Relaxation rate of a birth–death process with mate-limited reproduction

A count n = 0, 1, 2, … rises by one at rate b(n) = 2 + 2n²/(n + 2) (inflow + mate-limited reproduction) and falls by one at rate d(n) = 0.1n(n − 1)(n − 2) + 0.1n(n + 5) (three-body loss + recombination with an excess partner). Bound the generator's gap Δ, with no cut-off on n.

Bounds are rounded outwards (lower ones down, upper ones up), and the constant B in Hardy's inequality is rounded up. Percentages come from the printed bounds.

For any observable f, the differences f(n+1) − f(n) decay under a tridiagonal matrix whose row n is −d(n), a(n) = b(n) + d(n+1), −b(n+1). Constants drop out, so its lowest level is Δ. A positive trial vector with successive ratios v(n) gives Chen's Barta-type bound Δ ≥ inf κ(n), κ = a(n) − d(n)/v(n−1) − b(n+1)v(n).
With v = 1, κ = (3n⁴ + 14n³ − n² − 76n − 4)/[10(n + 2)(n + 3)], and runs −1/15, −8/15, 0, 19/15, 67/21, 201/35, …. Its least value is at n = 1, and gives no bound.

From π(n+1)/π(n) = b(n)/d(n+1), the equilibrium π runs 0.028, 0.092, 0.175, 0.234, 0.218, 0.145, 0.071, 0.027, 0.0078, …, with median 3. Hardy's inequality gives Δ ≥ 1/(4B), where B is the largest product of a tail's probability and the resistance Σ1/(πb) between it and the median. From the unrounded π, the largest on each side are 0.1196 × 5.504 for n ≤ 1 and 0.4716 × 0.7644 for n ≥ 4. So Δ ≥ 1/(4 × 0.659) ≥ 0.379.

To force κ ≥ x, take p(n) = b(n+1)v(n) from the pivots p(n) = a(n) − x − b(n)d(n)/p(n−1):
n | b | d | a | p at x = 1.21, rounded down | at 1.22, up
0 | 2 | 0 | 2.6 | 1.39 | 1.38
1 | 8/3 | 0.6 | 61/15 | 1.705 | 1.688
2 | 4 | 1.4 | 7 | 2.505 | 2.463
3 | 5.6 | 3 | 11.6 | 3.683 | 3.56
4 | 22/3 | 6 | 55/3 | 5.176 | 4.754
5 | 64/7 | 11 | 971/35 | 7.102 | 5.368
6 | 11 | 18.6 | 40.4 | 10.38 | 1.066
7 | 116/9 | 29.4 | 512/9 | 19.17 | −299.8
8 | 14.8 | 44 | 77.8 | – | –
As p(7) ≥ b(8), continue with v = 1. Then κ(8 + j) − 1.21 ≥ (30j⁴ + 1100j³ + 14749j² + 84859j + 174490)/[100(j + 10)(j + 11)] ≥ 0, so Δ ≥ 1.21. The pivot −299.8 shows that a finite block has a level at or below 1.22, so Δ ≤ 1.22.

The same two tests, with x optimized:
pivots kept | tail v | Δ ≥ | Δ ≤ | width over the best upper bound | seconds
2 | 1 | none | 1.88 | – | 0.1
3 | 1 | none | 1.54 | – | 0.1
5 | 1 | 1.01 | 1.279 | 22% | 0.1
6 | 1 | 1.174 | 1.237 | 5.2% | 0.1
8 | 1 | 1.2119 | 1.2149 | 0.25% | 0.1
9 | 1 | 1.21297 | 1.21349 | 0.043% | 0.1
11 | 1 | 1.21315 | 1.21317 | 0.0016% | 0.1

So 1.21315 ≤ Δ ≤ 1.21317, a width of 0.0016% of the upper bound. Hardy reaches 31% of that bound. The test function n has ⟨b⟩/Var n ≈ 6.52/2.75, about 1.95 times that bound (uncertified).